Grand potential of free fermions on the honeycomb lattice at T = 1/2

The infinite honeycomb lattice has sites A and B in each cell (r₁,r₂). The bonds are A–B, A–B(−1,0), A–B(0,−1) and their translates, where a bare letter means cell 0. Spinless fermions hop with the one-particle matrix h, whose elements are −1 on every bond, with site energies 2 on A and 0 on B measured from the chemical potential. With Boltzmann's constant 1, bound W = 1/2 − T ln 2 − Ω, where Ω is the grand potential per site.

Bounds are rounded outwards (lower ones down, upper ones up), and the gaps between them come from the printed numbers.

Over h's eigenvalues ε, Ω = ⟨ε⟩/2 − T⟨ln 2cosh(ε/2T)⟩. So W is the mean of g(x) = (1/2) ln cosh(√x) over the spectrum of x = h². As a sum of T ln(1 + x/ν²) over Matsubara frequencies ν, g has derivatives of alternating sign. The absolute entries of h map the site weights (3, 2) to (12, 9), at most 9/2 times as much, so x ≤ 81/4.

Summing the squares in a row of hᵏ gives the diagonal of h²ᵏ.
At A, h²: 2² + 3×1² = 7; h⁴: 7² + 3×2² + 6×1² = 67; h⁶: 20² + 3×9² + 6×4² + 3×2² + 6×1² = 757; h⁸: 67² + 3×28² + 6×20² + 3×8² + 6×4² + 6×2² + 6×1² = 9559.
At B, h²: 3×1² = 3; h⁴: 3² + 3×2² + 6×1² = 27; h⁶: 3×9² + 6² + 9×2² + 6×1² = 321; h⁸: 3×28² + 27² + 6×12² + 3×8² + 6×4² + 6×2² + 6×1² = 4263.

For k = 0, 1, …, the moments mₖ = ⟨xᵏ⟩ begin 1, 5, 47, 539, 6911, 94955, 1364417, 20212421. The means of (81/4 − x)xᵏ begin 61/4, 217/4, 1651/4, 16015/4, 179971/4, 2233687/4.

A Gauss, Radau or Lobatto rule replaces the spectrum by a few weighted nodes with the same moments up to order K, fixing none, one or both ends of x's range as nodes. The others are the roots of a polynomial that is orthogonal under the weight which vanishes at those ends. The rule integrates a Hermite interpolant of g, whose remainder has one sign, so rules with a node at 0 give lower bounds and the others upper bounds.
K = 1: Lobatto gives (61/81) g(0) + (20/81) g(81/4), so W ≥ 0.469.
   Gauss gives g(5), so W ≤ 0.778.
K = 2: Radau gives (22/47) g(0) + (25/47) g(47/5), so W ≥ 0.631.
   Radau gives 0.9136 g(217/61) + (352/4073) g(81/4) ≈ 0.555 + 0.165, so W ≤ 0.720.
K = 3: Lobatto gives (662/1651) g(0) + 0.5640 g(1651/217) + 0.03499 g(81/4) ≈ 0 + 0.5835 + 0.0666, so W ≥ 0.650.
   Gauss, from the roots of 11x² − 152x + 243, gives 0.6885 g((76 − √3103)/11) + 0.3115 g((76 + √3103)/11) ≈ 0.2510 + 0.4311, so W ≤ 0.683.
K = 4: Radau, from the roots of 81x² − 1537x + 5716, gives (919/2858) g(0) + 0.5021 g(5.078) + 0.1763 g(13.90) ≈ 0 + 0.394 + 0.268, so W ≥ 0.662.
   Radau, from the roots of 8937x² − 103108x + 124909, gives 0.6073 g(1.375) + 0.3754 g(10.16) + 0.01728 g(81/4) ≈ 0.173 + 0.469 + 0.033, so W ≤ 0.675.
K = 5: Lobatto, from the roots of 124909x² − 2102157x + 6775316, gives 0.29765 g(0) + 0.4703 g(4.345) + 0.22436 g(12.485) + 0.0076862 g(81/4) ≈ 0 + 0.3308 + 0.3187 + 0.0146, so W ≥ 0.6641.
   Gauss, from the roots of 919x³ − 20835x² + 111788x − 75036, gives 0.4780 g(0.7810) + 0.4001 g(7.040) + 0.12188 g(14.851) ≈ 0.08323 + 0.39312 + 0.19263, so W ≤ 0.6690.

Gaps are relative to the last row's midpoint, W ≈ 0.667, and some odd K are skipped.
K | W ≥ | W ≤ | gap/W
6 | 0.6659 | 0.6681 | 0.33%
7 | 0.66638 | 0.66727 | 0.13%
8 | 0.66676 | 0.66713 | 0.055%
10 | 0.666899 | 0.666969 | 0.010%
12 | 0.666924 | 0.666938 | 0.0021%
14 | 0.6669291 | 0.6669318 | 0.00040%
16 | 0.66693007 | 0.66693061 | 8.1×10⁻⁵%
These rules and 20 exact moments took 0.1 s. The high-temperature series begins 5/4 − 47/24 + 539/90 − 117487/5040 ≈ −18.03, with growing terms. At K = 8, knowing only x ≤ 81/2 gives W ≤ 0.66721, and having no ceiling W ≤ 0.66727, which multiply the gap by 1.2 and 1.4.

The derivatives of ½√x tanh(√x/2T) and of √x alternate too. At K = 16, the first gives the energy −0.4004779 ≤ ⟨H − μN⟩ ≤ −0.4004713 per site, hence for the entropy s = (⟨H − μN⟩ − Ω)/T, 0.226051 ≤ s ≤ 0.226066. The second gives −0.4578 ≤ Ω ≤ −0.4481 at T = 0.